Which solvable potential comes closest to a rounded exponential well?

In the continuum in three dimensions, H = −∇² + V(r) (ħ = 1, mass ½), with V(r) = −(1 + r)e^(−r). With n radial nodes, bound the level (n = 0, ℓ = 0) by pointwise comparison with solvable potentials. Errors, in brackets, are relative to the binding energy.

Bounds are rounded outwards (lower ones down, upper ones up). Errors and the gap come from the printed numbers.

Let U be V plus the centrifugal term. If U − W ≥ c everywhere, min–max puts each level above c plus W's level, and U − W ≤ c puts it below. Each c is proved in interval arithmetic, for rounded parameters. Only some of the forms tried are listed. On each side the last is the best, leaving aside any that barely improves on a simpler one. Errors are measured from the middle of the node count's interval.

For n = 0, ℓ = 0, U = −(1 + r)e^(−r), and a validated node count gives −0.07857 < E < −0.07856.
- The Pöschl–Teller form, W = α²s(s − 1)/sinh²(αr) − α²b(b + 1) sech²(αr), has the level −α²(b − s − 2n)² if b > s + 2n. With α = 0.46, s = 0.95 and b = 1.55: W = −0.010051/sinh²(0.46r) − 0.836349 sech²(0.46r) and U − W ≥ −0.01063, tightest at r ≈ 0.98 and 3.6. Adding −(0.46·0.6)² ≈ −0.07618 gives E ≥ −0.0869 (11%).
- The Kratzer form, W = s(s − 1)/r² − b/r, has the level −b²/(2n + 2s)². With s = 1.42 and b = 1.6: W = 0.5964/r² − 1.6/r and U − W ≤ 0.27275, tightest at r ≈ 0.93 and 3.6. Adding −(1.6/2.84)² ≈ −0.31740 gives E ≤ −0.0446 (43%).
- Pöschl–Teller, with α = 0.45, s = 1 and b = 1.59: W = −0.83391525 sech²(0.45r) and U − W ≤ 0.00105, tightest at r ≈ 2.3 and ∞. Adding −(0.45·0.59)² ≈ −0.07049 gives E ≤ −0.0694 (12%).
The gap is 22%. This is how far the two best curves lie from U:
r | 0.74 | 1.6 | 3.1 | 5.4 | 9
probability inside r | 2% | 15% | 51% | 85% | 98%
Pöschl–Teller, below | 0.0104 | 0.0091 | 0.0012 | 0.0050 | 0.0103
Pöschl–Teller, above | 0.0834 | 0.0094 | 0.0039 | 0.0045 | 0.0013